One electron in N₂H₂¹⁵⁺, with neighbouring nuclei 1.2 bohr apart

Nuclei of charges 7, 7, 1 and 1 are fixed in order round a rectangle whose first side is 1.2 bohr and whose second is 4/3 as long. In atomic units and in the continuum, an electron has h = −∇²/2 − Σ Zₖ/rₖ. Bound its lowest level E.

Final and intermediate bounds are rounded outwards (lower ones down, upper ones up), with their coefficients rounded in the safe direction. Gaps come from the printed bounds.

1. The united atom. With kinetic shares 7/16, 7/16, 1/16, 1/16, h is an average of atoms of charge 16, so E ≥ −16²/2 = −128.

2. A ball around each nucleus. For any vector field F, −∇² ≥ div F − F². Take F outward, of size Z(1 − x²) with x = r/a, in disjoint balls of radius a, and zero outside. In a ball that leaves the potential −W, with W ≤ Z²(1 − x²)²/2 + 2Zx/a + Σ Zₖ/(dₖ − ax), summed over the other nuclei at distances dₖ. That sum is convex, so it lies below its chord. The resulting quartic is convex for x ≥ 0.6, and below that x² − x⁴/2 ≥ 0.82x². Outside the balls the attraction is harmonic, so it peaks on a surface, where it's below W. Hence E ≥ −max W.
Nuclei 1 and 2, a = 0.6: the chord runs from 7/1.2 + 1/1.6 + 1/2 ≤ 6.959 to 7/0.6 + 1 + 1/1.4 ≤ 13.39, so
W ≤ 31.459 + 29.77x − 49x² + 49x⁴/2 ≤ max(31.459 + 29.77²/(4·40.18), 36.729) ≤ 36.98.
Nuclei 3 and 4, a = 0.6: the chord runs from 1/1.2 + 7/1.6 + 7/2 ≤ 8.709 to 1/0.6 + 7 + 7/1.4 ≤ 13.67, so
W ≤ 9.209 + 8.295x − x² + x⁴/2 ≤ max(9.209 + 0.6·8.295 − 0.36·0.82, 17.004) ≤ 17.01.
So E ≥ −36.98.

3. A trial state. Put e^(−s) at nucleus 1, with s = 7r. Its kinetic energy is (1/2)·7², and its potential is 7·v(s), with v = 1/s − (1/s + 1)e^(−2s).
Charge 7 at the centre: v = 1.
Charge 7 at distance 1.2: s = 8.4 and v ≥ 0.11904.
Charge 1 at distance 1.6: s = 11.2 and v ≥ 0.089285.
Charge 1 at distance 2: s = 14 and v ≥ 0.071428.
So E ≤ (1/2)·7² − 7·(7 + 7·0.11904 + 0.089285 + 0.071428) ≤ −31.45.

Result: −36.98 ≤ E ≤ −31.45. Relative to the trial state's total binding, 31.45, the gaps are 307% (united atom) and 17.6% (balls). The nuclei repel by 50/1.2 + 14/1.6 + 14/2 ≥ 57.41, so the total is at least 20.43, above the −49/2 of separated nuclei.

Second case. Nuclei of charges 7, 7, 1 and 1 are fixed in order round a rectangle whose first side is 1.65 bohr and whose second is 4/3 as long.

1. The united atom. As in the last case.

2. A ball around each nucleus.
Nuclei 1 and 2, a = 0.825: the chord runs from 7/1.65 + 1/2.2 + 1/2.75 ≤ 5.061 to 7/0.825 + 1/1.375 + 1/1.925 ≤ 9.732, so
W ≤ 29.561 + 21.65x − 49x² + 49x⁴/2 ≤ max(29.561 + 21.65²/(4·40.18), 26.711) ≤ 32.48.
Nuclei 3 and 4, a = 0.825: the chord runs from 1/1.65 + 7/2.2 + 7/2.75 ≤ 6.334 to 1/0.825 + 7/1.375 + 7/1.925 ≤ 9.940, so
W ≤ 6.834 + 6.031x − x² + x⁴/2 ≤ max(6.834 + 0.6·6.031 − 0.36·0.82, 12.365) ≤ 12.37.
So E ≥ −32.48.

3. A trial state. Put e^(−s) at nucleus 1, with s = 7r. Its kinetic energy is (1/2)·7², and its potential is 7·v(s), with v = 1/s − (1/s + 1)e^(−2s).
Charge 7 at the centre: v = 1.
Charge 7 at distance 1.65: s = 11.55 and v ≥ 0.086580.
Charge 1 at distance 2.2: s = 15.4 and v ≥ 0.064935.
Charge 1 at distance 2.75: s = 19.25 and v ≥ 0.051948.
So E ≤ (1/2)·7² − 7·(7 + 7·0.086580 + 0.064935 + 0.051948) ≤ −29.56.

Result: −32.48 ≤ E ≤ −29.56. Relative to the trial state's total binding, 29.56, the gaps are 333% (united atom) and 9.9% (balls). The nuclei repel by 50/1.65 + 14/2.2 + 14/2.75 ≥ 41.75, so the total is at least 9.27, above the −49/2 of separated nuclei.

Third case. Nuclei of charges 7, 7, 1 and 1 are fixed in order round a rectangle whose first side is 3 bohr and whose second is 4/3 as long.

1. The united atom. As in the last case.

2. A ball around each nucleus.
Nuclei 1 and 2, a = 1.5: the chord runs from 7/3 + 1/4 + 1/5 ≤ 2.784 to 7/1.5 + 1/2.5 + 1/3.5 ≤ 5.353, so
W ≤ 27.284 + 11.91x − 49x² + 49x⁴/2 ≤ max(27.284 + 11.91²/(4·40.18), 14.694) ≤ 28.17.
Nuclei 3 and 4, a = 1.5: the chord runs from 1/3 + 7/4 + 7/5 ≤ 3.484 to 1/1.5 + 7/2.5 + 7/3.5 ≤ 5.467, so
W ≤ 3.984 + 3.317x − x² + x⁴/2 ≤ max(3.984 + 0.6·3.317 − 0.36·0.82, 6.801) ≤ 6.81.
So E ≥ −28.17.

3. A trial state. Put e^(−s) at nucleus 1, with s = 7r. Its kinetic energy is (1/2)·7², and its potential is 7·v(s), with v = 1/s − (1/s + 1)e^(−2s).
Charge 7 at the centre: v = 1.
Charge 7 at distance 3: s = 21 and v ≥ 0.047619.
Charge 1 at distance 4: s = 28 and v ≥ 0.035714.
Charge 1 at distance 5: s = 35 and v ≥ 0.028571.
So E ≤ (1/2)·7² − 7·(7 + 7·0.047619 + 0.035714 + 0.028571) ≤ −27.28.

Result: −28.17 ≤ E ≤ −27.28. Relative to the trial state's total binding, 27.28, the gaps are 369% (united atom) and 3.3% (balls). The nuclei repel by 50/3 + 14/4 + 14/5 ≥ 22.96, so the total is at least −5.21, above the −49/2 of separated nuclei.